Boundary terms in a cluster bound for the infinite-U Hubbard model on the chain of linked triangles at n = 8/9

Spin-½ electrons move on an infinite one-dimensional lattice with sites A, B and C in each cell, and the operators c are projected so that no site is doubly occupied. Each cell's bonds, with the far end's cell offset in brackets, are of three types:
  α (in triangles): A–B, B–C, with t = −1
  β (in triangles): A–C, with t = −1
  γ (links): C–A(1), with t = −0.5
Coordination numbers are 3 for A and C, and 2 for B.

  H = −Σ_bonds t T_ij,

with T_ij = Σ_σ (c†_iσ c_jσ + h.c.) and n_i = n_i↑ + n_i↓. There are n = 8/9 electrons per site, or 8/3 per cell, and e is the ground-state energy per site.

Take the cluster A0 B0 C0 A1 B1, with sites numbered 1 to 5 in that order. Sites are named by position, so B1 is site B of cell 1. Which equalities between the means of equivalent operators raise its lower bound on e most, starting from equal weights?

Bounds are rounded outwards (lower ones down, upper ones up), and a tiny safety margin can shift even round values. Gaps and percentages come from the printed numbers.

Averaging a ground state over the lattice's symmetries keeps its energy and gives equivalent terms equal means. The equivalent sites are A ~ C. So if a cluster operator h has the same total coefficient, for each type of term, as one cell of H − μ Σ n_i, then 3e − (8/3)μ = ⟨h⟩, which is at least the lowest level λ of h over all sectors of particle number and Sᶻ. Each bound has its own best μ, and a cluster's means refer to a mixture of the lowest states of h with the right density. The cluster has the bonds α 12 23 45, β 13, γ 34. Equal weights give
  h = (2/3)(T_12 + T_23 + T_45) + T_13 + 0.5 T_34 − μ[(2/3)(n_1 + n_3 + n_4) + 0.5(n_2 + n_5)],
and e ≥ −0.29381 at μ ≈ 2.64. The largest sector has 30 states. Some of the means that should agree are (uncertified)
  T_12 −0.334, T_23 −0.357, T_45 −0.023;
  n_1 0.840, n_3 0.817, n_4 0.978;
  n_2 0.826, n_5 0.994.

Upper bounds come from trial states. Uncorrelated sites, filled at random, have energy 0. A Fermi sea with one fixed spin direction on each site (a net spin of 0.44 per site) gives e ≤ −0.25584. Matrix-product states of bond dimension 16 and 40 give e ≤ −0.25583 and −0.25584, the last with Sᶻ = 4/3 per cell. A gap is the distance from a lower bound to −0.25584, relative to the energy 0.25584 gained over the uncorrelated sites.

If operators F and G are equivalent in the lattice, a multiple of F − G may be added to h, and the best one forces ⟨F⟩ = ⟨G⟩. We write S_i for the spin at i. For the five types of operator whose means disagree most, among simple ones on up to three orbitals, imposing just the most violated relation gives
  T_45 − T_23, with mean 0.334: e ≥ −0.26219;
  n_2 T_45 − n_5 T_23, with mean 0.334: e ≥ −0.26219;
  n_3 T_45 − n_4 T_23, with mean 0.334: e ≥ −0.26219;
  n_4 n_5 − n_2 n_3, with mean 0.329: e ≥ −0.26139;
  n_3 n_4 n_5 − n_2 n_3 n_4, with mean 0.168: e ≥ −0.27165.
Each step below makes such trials and keeps the best, reoptimizing all coefficients. An arrow is a translation, and ~ another symmetry.
step | F | G | their sites | ⟨F⟩, ⟨G⟩ before | both after | lower bound | its rise as a share of the starting gap
1 | n_4 n_5 | n_2 n_3 | A1 B1 ~ B0 C0 | 0.972, 0.643 | 0.789 | −0.26139 | 85%
2 | S_1·S_2 | S_4·S_5 | A0 B0 → A1 B1 | 0.062, −0.023 | 0.029 | −0.26139 | 0%
3 | n_3 T_24 | n_4 T_35 | C0 B0 A1 ~ A1 C0 B1 | −0.045, −0.143 | −0.090 | −0.26139 | 0%
4 | n_2 n_4 | n_3 n_5 | B0 A1 ~ C0 B1 | 0.800, 0.778 | 0.789 | −0.26120 | 0.5%
5 | n_3 S_2·S_4 | n_4 S_3·S_5 | C0 B0 A1 ~ A1 C0 B1 | −0.034, −0.053 | −0.044 | −0.26120 | 0%

Steps 1, 2, 3, 4 and 5 bring in operators that h did not contain. Rounded to three decimals, which removes steps 2, 3 and 5, the final certificate, at μ = 2.351, adds to h
  0.446(n_4 n_5 − n_2 n_3) + 0.054(n_2 n_4 − n_3 n_5).
With 0, 1, 2, … electrons the lowest levels are about 0.00, −2.73, −4.85, −6.70, −7.053, −7.053. The proved minimum gives e ≥ [−7.05301 + 2.351 × 8/3]/3 ≥ −0.26123. A separate certificate, not shown, has less rounded coefficients, and its own minimum over all particle numbers gives −0.26120.

Optimizing the weights of H's terms imposes 5 relations and gives −0.26120. Whole families, with S_ij = ½ c†_i σ c_j + h.c. (σ being the Pauli matrices), add next to nothing to that. The trials were of T_ij, n_i n_j, S_i·S_j, n_k T_ij, S_k·S_ij, n_k n_i n_j and n_k S_i·S_j, alone and in combination.

The gap 0.00536 of the best bound splits among the terms of H by the difference of their uncertified means:
term | coefficient per site | mean in the bound | in the best trial state | part of the gap
T_ij on α bonds | 2/3 | −0.20823 | −0.20937 | −0.00076
T_ij on β bonds | 1/3 | −0.24475 | −0.23970 | 0.00168
T_ij on γ bonds | 1/6 | −0.24475 | −0.21820 | 0.00443
These approximate parts add up to 0.00535.

Result: −0.26120 ≤ e ≤ −0.25584, a gap of 2.1%. The lower bound comes from the separate certificate for step 5.